Cutting a 12-site piece of the triangular lattice into fragments: lower bounds in the attractive Hubbard model

The sites, with one orbital each, lie on a triangular grid:

   1           2
 3   4   5   6   7
   8   9      10
    11  12

The 19 nearest-neighbour bonds are 3–4–5–6–7, 8–9, 11–12, 1–3, 1–4, 2–6, 2–7, 3–8, 4–8, 4–9, 5–9, 6–10, 7–10, 8–11, 9–11 and 9–12. The Hamiltonian is H = −t Σ hᵢⱼ + Σ εᵢnᵢ + U Σ nᵢ↑nᵢ↓, where hᵢⱼ = Σσ (c†ᵢσ cⱼσ + h.c.) hops along a bond. Here t = 1 and U = −6, so energies are in units of t. The site energy εᵢ is −2 on site 7, and 0 elsewhere.

We bound E₀, the lowest energy of this finite lattice model with 10 electrons, using interacting pieces of at most six sites.

Bounds are rounded outwards (lower ones down, upper ones up). Gaps and percentages come from the printed numbers.

From above, the best determinant found gives −38.949 and a Lanczos vector of spin 0 over 627,264 determinants gives E₀ ≤ −40.288, with a hopping energy of −11.3. For a lower bound, put xᵢ = nᵢ − 1 and qᵢ = xᵢ²/2. Since Σxᵢ = −2, the on-site terms equal −6Σqᵢ − 2x₇ + 4, and any multiple μ(Σxᵢ + 2) can be subtracted. If H is cut into pieces, E₀ is at least the sum of their lowest eigenvalues, each taken over all electron numbers N and spins S (Anderson's bound).

Start with the stars (a site and its neighbours). A piece that lies inside a larger one is dropped. Each term is shared equally among those of the five pieces that contain it. Here μ = 0, which leaves a constant of 4. Like pieces share a row.

piece | how many | N, S | energy ≥
−(h₁₃ + h₁₄) − (1/2)(h₃₄ + h₃₈) − (1/3)(h₄₅ + h₄₈ + h₅₉ + h₈₉) − (1/4)h₄₉ − 6q₁ − 3q₃ − (3/2)(q₄ + q₅ + q₉) − 2q₈ | 2 | 6, 0 | −10.032
−(h₂₆ + h₂₇ + h₆₇ + h₆,₁₀ + h₇,₁₀) − (1/2)h₅₆ − 6(q₂ + q₇ + q₁₀) − (3/2)q₅ − 3q₆ − 2x₇ | 1 | 4, 0 | −14.812
−(1/2)(h₃₄ + h₃₈ + h₈,₁₁ + h₉,₁₁) − (1/3)(h₄₈ + h₈₉) − (1/4)h₄₉ − 3(q₃ + q₁₁) − (3/2)(q₄ + q₉) − 2q₈ | 1 | 4, 0 | −6.932
−(1/3)(h₄₅ + h₅₉) − (1/4)h₄₉ − (1/2)h₅₆ − (3/2)(q₄ + q₅ + q₉) − 3q₆ | 1 | 4, 0 | −4.488

So E₀ ≥ 4 − 2×10.032 − 14.812 − 6.932 − 4.488 = −42.296. The pieces' ground states disagree: ⟨h₄₉⟩ is 0.17 in {3, 4, 8, 9, 11} but 1.05 in {4, 5, 6, 9} (the symmetry-averaged trial state has 0.53), and ⟨q₅⟩ is 0.392 in {4, 5, 6, 9} but 0.447 in {2, 5, 6, 7, 10} (the trial state has 0.423). Moving a little of a term to the piece where it contributes the higher energy raises the sum.

The next table tunes the shares, then adds a free-electron piece that spans the whole graph (its minimum is −Σ|one-electron levels|), and then lets overlapping pieces trade terms Sᵢ·Sⱼ, xᵢxⱼ and longer hops that cancel in the sum. Each entry has its own tuned μ. A linking piece is a bond that those rings miss, with its neighbours if that makes at most six.

pieces | how many | sites in each | equal | tuned | free piece | trades | gap/hopping energy | seconds
bonds | 19 | 2 | −54.93 | −53.50 | −46.90 | −46.90 | 59% | 1.6
stars | 5 | 4–6 | −42.26 | −40.91 | −40.91 | −40.83 | 4.8% | 7.6
connected triples | 32 | 3 | −48.19 | −45.65 | −44.50 | −44.03 | 33% | 6.6
triangles with linking pieces | 9 | 2–3 | −46.78 | −46.33 | −44.88 | −44.86 | 40% | 1.1
connected sets of four | 50 | 4 | −46.76 | −42.33 | −42.32 | −41.99 | 15% | 22
fused triangles (joined in pairs where they share a bond) with linking pieces | 7 | 2–4 | −43.91 | −43.18 | −43.04 | −42.91 | 23% | 1.2

For the stars, the three steps remove 68%, 0% and 4% of the equal shares' gap.

Here is a whole certificate on the stars, with the shares from the column “tuned” rounded. Here μ = 0, which leaves a constant of 4. One piece is left with no terms. Copies are images under the symmetries of H. A piece's slack is its mean in the symmetry-averaged trial state less its bound.

piece | copies | N, S | energy ≥ | slack
−(h₁₃ + h₁₄ + h₃₄ + h₃₈) − 0.6h₄₅ − 0.7h₄₈ − 0.5h₄₉ − 0.05h₅₉ − 0.3h₈₉ − 6(q₁ + q₃) − 6.25q₄ − 0.65q₅ − 3q₈ + 0.25q₉ − 0.05x₄ + 0.05(x₅ + x₉) | 2 | 4, 0 | −13.298 | 0.203
−(h₂₆ + h₂₇ + h₆₇ + h₆,₁₀ + h₇,₁₀) − 0.5h₅₆ − 6(q₂ + q₇ + q₁₀) + 0.15q₅ − 5.25q₆ − 0.1x₅ − 2x₇ | 1 | 6, 0 | −14.977 | 0.053
−0.35(h₄₅ + h₅₉) − 0.5h₅₆ − 4.85q₅ − 0.75q₆ | 1 | tie, 2 to 6 electrons | −3.364 | 0.188

So E₀ ≥ 4 − 2×13.298 − 14.977 − 3.364 = −40.937. The slacks of all copies add up to 0.647, which is this certificate's gap up to rounding, and 63% of that lies in the piece on {1, 3, 4, 5, 8, 9} and its image. The best entry in the table of all the cuts gives −40.83 ≤ E₀ ≤ −40.288.